Adsorbed layer on the centred rectangular lattice, with a hard core, V₆ and V₈

The infinite centred rectangular lattice consists of the integer points (x, y) with x + y even, with metric R² = x² + 2y². Each site has an occupation n = 0 or 1, and H = Σ V nᵢnⱼ, counting each pair once, with couplings labelled by symmetry class. No two particles may form a pair of class 1, 2, 3, 4 or 5. The particles model adatoms on the long-bridge sites of a bcc(110) face, ignoring any lower symmetry of the substrate.

class | R² | example | pairs per site
1 | 3 | (0,0) to (1,1) | 2
2 | 4 | (0,0) to (2,0) | 1
3 | 8 | (0,0) to (0,2) | 1
4 | 11 | (0,0) to (3,1) | 2
5 | 12 | (0,0) to (2,2) | 2
6 | 16 | (0,0) to (4,0) | 1
8 | 24 | (0,0) to (4,2) | 2

Bound the least energy per site E₀ at each coverage θ from 0 to close packing, for (V₆, V₈) = (3, 1) and (2, −1).

With spatial averages θ = ⟨n⟩ and P = ⟨nᵢnⱼ⟩, the energy per site is E = V₆P₆ + 2V₈P₈. An inequality that holds in every state of a small cluster can be averaged over all the cluster's symmetry images. That makes it a linear constraint on these moments in any configuration, periodic or not. Below, a, b, c, … are the values on a cluster's sites, in order, and brackets give the classes of their pairs. Coexisting domains of two structures attain the chord between their points (θ, E). Kanamori's method proves a chord to be E₀ by writing E minus the chord as a sum of nonnegative terms.

For (3, 1), E = 3P₆ + 2P₈. A search of periodic cells suggests these structures, with moments (θ, P₆, P₈):
I: the empty lattice; (0, 0, 0); E = 0
II: particles only where 3x − y ≡ 0 mod 16 (8-site cell); (1/8, 0, 0); E = 0
III: particles only where x + 2y ≡ 0 mod 7 (7-site cell); (1/7, 0, 1/14); E = 1/7
IV: particles only where 3x − y ≡ 0 mod 12 (6-site cell); (1/6, 1/6, 0); E = 1/2

Chord I–II is exact, as E = 3P₆ + 2P₈ ≥ 0.
On the 8-site cluster a (−2,0), b (0,0), c (2,0), d (−1,1), e (1,1), f (−2,2), g (0,2), k (2,2) [ab, ad, ae, af, ag, bc, bd, be, bf, bg, bk, cd, ce, cg, ck, de, df, dg, dk, ef, eg, ek, fg, gk excluded; ac, fk in class 6; ak, cf in 8], the integer N = a+b+c+d+e+f+g+k has ⟨N⟩ = 8θ and ⟨N²⟩ = 8θ + 4P₆ + 4P₈, so (N−1)(N−2) ≥ 0 gives L₁ = 1 − 8θ + 2P₆ + 2P₈ ≥ 0.
Chord II–III is exact, as E − (8θ − 1) = L₁ + P₆ ≥ 0.
On the 7-site cluster a (0,0), b (2,0), c (−1,1), d (1,1), e (3,1), f (0,2), g (2,2) [ab, ac, ad, ae, af, ag, bc, bd, be, bf, bg, cd, cf, cg, de, df, dg, ef, eg, fg excluded; ce in 6], N = a+b+c+d+e+f+g has ⟨N⟩ = 7θ and ⟨N²⟩ = 7θ + 2P₆, so (N−1)(N−2) ≥ 0 gives L₂ = 1 − 7θ + P₆ ≥ 0.
Chord III–IV is exact, as E − (15θ − 2) = L₁ + L₂ ≥ 0.
On (0,0), (4,0), (0,2) [ac excluded; ab in 6; bc in 8], (a−b+c)(a−b+c−1) ≥ 0 gives L₃ = θ − P₆ − P₈ ≥ 0.
Also 1/6 − θ = (1/6)L₂ + (1/6)L₃ + (1/6)P₈, so IV is close-packed.

So at chemical potential μ the ground state has θ = 1/8 for 0 < μ < 8 and θ = 1/7 for 8 < μ < 15. A linear program at fixed θ also bounds E₀, starting from the range that the one-site moment leaves each term alone (Fréchet's inequalities). The table gives its bound at the θ of II, III and IV as larger clusters are admitted, and the worst gap there, relative to |E| = 1/2 of IV.

θ | 1/8 | 1/7 | 1/6 | gap
each term alone (Fréchet) | 0 | 0 | 0 | 100%
plus L on ≤ 3 sites | 0 | 0 | 0 | 100%
plus L on ≤ 7 sites | 0 | 0 | 1/2 | 29%
plus L on ≤ 8 sites | 0 | 1/7 | 1/2 | 0

For (2, −1), E = 2P₆ − 2P₈. The candidates are:
I: θ = 0, E = 0
V: particles only where x + 2y ≡ 0 mod 8 (8-site cell); (1/8, 0, 1/8); E = −1/4
III: θ = 1/7, E = −1/7
IV: θ = 1/6, E = 1/3

Chord I–V is exact, as E + 2θ = 2L₃ + 4P₆ ≥ 0.
On a (−1,−1), b (1,−1), c (3,−1), d (−2,0), e (0,0), f (2,0), g (−1,1), k (1,1), l (3,1), m (0,2), o (2,2), add these lines, whose means follow the arrows:
  c − (b + e + f + g + k + l + m) → −6θ
  gl − ac → 0, in class 6
  −(cg + do) → −2P₈
  bm − co → 0, in a further class 7, with R² = 19
Over 29 allowed states the least sum is −1, so L₄ = 1 − 6θ − 2P₈ ≥ 0.
Chord V–III is exact, as E − (6θ − 1) = L₄ + 2P₆ ≥ 0.
Chord III–IV is exact, as E − (20θ − 3) = L₁ + 2L₄ ≥ 0.
So θ = 1/8 for −2 < μ < 6 and θ = 1/7 for 6 < μ < 20.

The searches whose results were kept took 0.1 s, with candidate clusters and inequalities already listed.